Replacing the long-range repulsion in an 11-dot piece of the triangular lattice by a short-range lower bound

The dots, with one orbital each, lie on a triangular grid:

 1   2   3   4
   5   6       7   8
     9      10  11

The 16 nearest-neighbour bonds are 1–2–3–4, 5–6, 7–8, 10–11, 1–5, 2–5, 2–6, 3–6, 4–7, 5–9, 6–9, 7–10, 7–11 and 8–11. The Hamiltonian is H = −t Σ hᵢⱼ + U Σ nᵢ↑nᵢ↓ + Σ Vᵢⱼnᵢnⱼ, where hᵢⱼ = Σσ (c†ᵢσ cⱼσ + h.c.) hops along a bond. Here t = 1 and U = 12, so energies are in units of t. The last sum has each pair of dots once. At r spacings apart, Vᵢⱼ is 3/r rounded to 0.01.

E₀ is the lowest energy of this finite extended Hubbard model with four electrons. How much of the repulsion can a short-range model keep, while staying below it as an operator?

Bounds are rounded outwards (lower ones down, upper ones up), and the uniform repulsion W is rounded down. Errors come from the printed numbers.

Up to one-body terms the repulsion is ½Σᵢⱼ Vᵢⱼnᵢnⱼ, with Vᵢᵢ = U. Some of its rows are:
dot 1: 12.00, 3.00, 1.50, 1.00, 3.00, 1.73, 0.83, 0.65, 1.50, 0.87, 0.69
dot 2: 3.00, 12.00, 3.00, 1.50, 3.00, 3.00, 1.13, 0.83, 1.73, 1.13, 0.87
dot 3: 1.50, 3.00, 12.00, 3.00, 1.73, 3.00, 1.73, 1.13, 1.50, 1.50, 1.13
dot 4: 1.00, 1.50, 3.00, 12.00, 1.13, 1.73, 3.00, 1.73, 1.13, 1.73, 1.50
dot 5: 3.00, 3.00, 1.73, 1.13, 12.00, 3.00, 1.00, 0.75, 3.00, 1.13, 0.83
dot 6: 1.73, 3.00, 3.00, 1.73, 3.00, 12.00, 1.50, 1.00, 3.00, 1.73, 1.13

Put xᵢ = nᵢ − ρᵢ, with ρ = (0.41, 0.39, 0.2, 0.22, 0.41, 0.33, 0.45, 0.49, 0.28, 0.33, 0.49) rounded from the density of H's numerical ground state and adjusted so that Σxᵢ = 0; all eigenvalues below are on such neutral vectors. If V − W is positive semidefinite on them, dropping ½x·(V − W)x can only lower the energy. This is Onsager's argument, and it leaves the repulsion W and a one-body potential. The simpler model's ground state, tried in the full H, also gives an upper bound. A uniform on-site W can be as large as V's least eigenvalue, 7.973, whose charge pattern is (0.06, −0.32, 0.56, −0.48, 0.21, −0.23, 0.46, −0.12, 0.04, −0.15, −0.03). With W = 7.97, the dropped term's mean in H's numerical ground state is spread over V's eigenvectors as follows.

eigenvalue v | ⟨x²⟩ along it | ½(v − 7.97)⟨x²⟩
7.973 | 0.2803 | 0.0004
8.232 | 0.3622 | 0.047
8.270 | 0.3386 | 0.051
8.494 | 0.3680 | 0.096
8.721 | 0.3169 | 0.119
9.849 | 0.2469 | 0.232
10.170 | 0.2603 | 0.286
11.290 | 0.2150 | 0.357
12.207 | 0.1694 | 0.359
17.178 | 0.0269 | 0.124

A small semidefinite program then chooses, for each of two ranges, a W that is positive semidefinite on neutral vectors and makes that mean nearly least, and V − W ⪰ 0 is checked exactly after rounding. The table has each entry where some W isn't 0.

dot or pair | V | W on-site | W up to one bond
1 | 12.00 | 8.62 | 10.47
2 | 12.00 | 8.06 | 9.83
3 | 12.00 | 7.80 | 9.60
4 | 12.00 | 8.04 | 9.83
5 | 12.00 | 8.15 | 10.09
6 | 12.00 | 8.09 | 9.38
7 | 12.00 | 7.95 | 9.43
8 | 12.00 | 8.33 | 9.98
9 | 12.00 | 8.76 | 10.04
10 | 12.00 | 7.76 | 9.77
11 | 12.00 | 8.65 | 10.50
1–2 | 3.00 | 0 | 1.25
1–5 | 3.00 | 0 | 1.32
2–3 | 3.00 | 0 | 1.00
2–5 | 3.00 | 0 | 1.08
2–6 | 3.00 | 0 | 0.80
3–4 | 3.00 | 0 | 1.14
3–6 | 3.00 | 0 | 0.79
4–7 | 3.00 | 0 | 0.89
5–6 | 3.00 | 0 | 0.99
5–9 | 3.00 | 0 | 1.25
6–9 | 3.00 | 0 | 0.93
7–8 | 3.00 | 0 | 0.87
7–10 | 3.00 | 0 | 0.83
7–11 | 3.00 | 0 | 1.10
8–11 | 3.00 | 0 | 1.33
10–11 | 3.00 | 0 | 1.32

Each interacting model's energy is certified by Cholesky factorization in every spin sector, in about 1.0 s. The best determinant found, which breaks spin symmetry with |n↑ − n↓| up to 0.56, gives 0.767, which is 1.329 above the last row's upper bound. Errors are measured from that bound, as shares of this correlation energy.

W | largest eigenvalue of V − W | dropped term's mean in H's state | Σ⟨nᵢ↑nᵢ↓⟩ in the simpler model | E₀ ≥ | E₀ ≤ | lower bound's error
none (Hartree) | 17.18 | 11.971 | 0.62 | −15.027 | 8.078 | 1088%
uniform on-site | 9.21 | 1.671 | 0.08 | −2.389 | −0.356 | 137%
on-site | 8.94 | 1.355 | 0.08 | −2.071 | −0.353 | 114%
up to one bond | 4.24 | 0.291 | 0.07 | −0.866 | −0.548 | 23%
all of V | 0.00 | 0.000 | 0.07 | −0.563 | −0.562 | –

Cutting V off in the fluctuations x, while keeping the one-body potential, isn't safe. Taking U alone or U and the bonds' Vᵢⱼ as W leaves least eigenvalues of −4.03 and −4.30 in V − W, and gives energies of about 2.853 and −0.283, both above E₀.